Seven quantum particles joined as a network of 12 bonds: bounds from springs

Seven distinguishable particles of mass 1 move in the three-dimensional continuum at zero total momentum. They are bonded along 12, 13, 14, 16, 17, 23, 24, 25, 26, 34, 35, 47, and H = Σpᵢ²/2mᵢ + Σ_bonds v(r), with ħ = 1. Bound the ground-state energy E for v = −1/r and v = r⁶.

Bounds are rounded outwards (lower ones down, upper ones up), and the constants in their formulas in the safe direction. Percentages come from the printed numbers.

If the kinetic energy is at least Σap², with each p conjugate to its bond, then E is at least the sum of the lowest levels e(a) of ap² + v. The naive split divides each particle's 1/2m equally among its bonds. Any springs kr²/2 on the bonds give a split that wastes nothing: if their ground state has ⟨r²⟩ = (3/2)D on a bond, then a = kD²/2 and p = Σₗ⟨rₗ·r⟩pₗ/⟨r²⟩ (optimized Hall–Post). In the tables D, a and e are rounded down in turn, and sums count each bond of a row. For k = 1 the normal modes' z = ω² solve (z³ − 11z² + 36z − 35)(z³ − 13z² + 50z − 49) = 0, and are 1.49, 1.80, 3.29, 5.22, 5.91, 6.29, so Σω = ΣD ≈ 11.60.
bonds | naive a | D | a
12 | 1/10 + 1/10 = 1/5 | 0.83986 | 0.35268
13, 24 | 1/10 + 1/8 = 9/40 | 0.89493 | 0.40044
14, 23 | 1/10 + 1/8 = 9/40 | 0.86752 | 0.37629
16, 26 | 1/10 + 1/4 = 7/20 | 1.04471 | 0.54570
17, 25 | 1/10 + 1/4 = 7/20 | 1.04598 | 0.54703
34 | 1/8 + 1/8 = 1/4 | 0.92661 | 0.42930
35, 47 | 1/8 + 1/4 = 3/8 | 1.06386 | 0.56589

For v = −1/r, scaling gives e(a) = −0.25/a. The best springs obey k ∝ 1/D^(3/2), solved by iteration (0.06 s) and rounded.
bond | naive e | e at k = 1 | tuned k | D | a | e
12 | −1.2500 | −0.7089 | 1 | 0.9104 | 0.4144 | −0.6033
13 (×2) | −1.1112 | −0.6244 | 0.92 | 0.9660 | 0.4292 | −0.5825
14 (×2) | −1.1112 | −0.6644 | 0.94 | 0.9467 | 0.4212 | −0.5936
16 (×2) | −0.7143 | −0.4582 | 0.57 | 1.3273 | 0.5020 | −0.4981
17 (×2) | −0.7143 | −0.4571 | 0.56 | 1.3456 | 0.5069 | −0.4932
34 | −1.0000 | −0.5824 | 0.86 | 1.0050 | 0.4343 | −0.5757
35 (×2) | −0.6667 | −0.4418 | 0.54 | 1.3726 | 0.5086 | −0.4916
Summing over bonds gives E ≥ −10.8854 (naive), −6.5831 (k = 1) and −6.4970 (tuned k). Parabolas α + 0.153 kr²/2 that touch v lie above it, so envelope theory gives Σα + (3/2)Σω ≤ −8.6571 + 14.7526 × √0.153, and E ≤ −2.8865. A Gaussian with variances sD has ⟨H⟩ ≤ 3.6882/s − 9.0184/√s, so E ≤ −5.5129 at s = 0.669. Write it as exp(−ρ²/4s). Any function of this hyperradius ρ sees at most −0.81960∇² − 36.641/ρ in 18 dimensions, the operator that reproduces those terms, so E ≤ −5.6680.
Thus −6.4970 ≤ E ≤ −5.6680. Relative to the best upper bound, the three splits fall short by 92%, 16% and 15%, and the envelope misses by 49%. Tuning the springs closes 9% of the gap left at k = 1.

For v = r⁶, scaling gives e(a) ≥ 4.33859 a^(3/4). The best springs obey k ∝ D², solved by iteration (0.06 s) and rounded.
bond | naive e | e at k = 1 | tuned k | D | a | e
12 | 1.297 | 1.9855 | 0.73 | 0.92671 | 0.31345 | 1.8175
13 (×2) | 1.417 | 2.1839 | 0.81 | 0.98235 | 0.39082 | 2.1445
14 (×2) | 1.417 | 2.0844 | 0.76 | 0.95080 | 0.34352 | 1.9467
16 (×2) | 1.974 | 2.7546 | 0.98 | 1.07678 | 0.56813 | 2.8391
17 (×2) | 1.974 | 2.7596 | 0.98 | 1.07514 | 0.56640 | 2.8326
34 | 1.533 | 2.3010 | 0.86 | 1.00831 | 0.43717 | 2.3325
35 (×2) | 2.079 | 2.8307 | 1 | 1.08890 | 0.59285 | 2.9312
Summing over bonds gives E ≥ 20.552 (naive), 29.5129 (k = 1) and 29.5382 (tuned k). Parabolas α + 4 kr²/2 that touch v lie below it, so envelope theory gives Σα + (3/2)Σω ≥ −10.980 + 16.463 × √4, and E ≥ 21.946. A Gaussian with variances sD has ⟨H⟩ ≤ 4.1160/s + 1365.2 s³, so E ≤ 30.823 at s = 0.178. Functions of its hyperradius see at most −0.91467∇² + 0.17238 ρ⁶ in 18 dimensions, so E ≤ 30.451.
Thus 29.5382 ≤ E ≤ 30.451. Relative to the best upper bound, the three splits fall short by 33%, 3.1% and 3.0%, and the envelope misses by 28%. Tuning the springs closes 3% of the gap left at k = 1.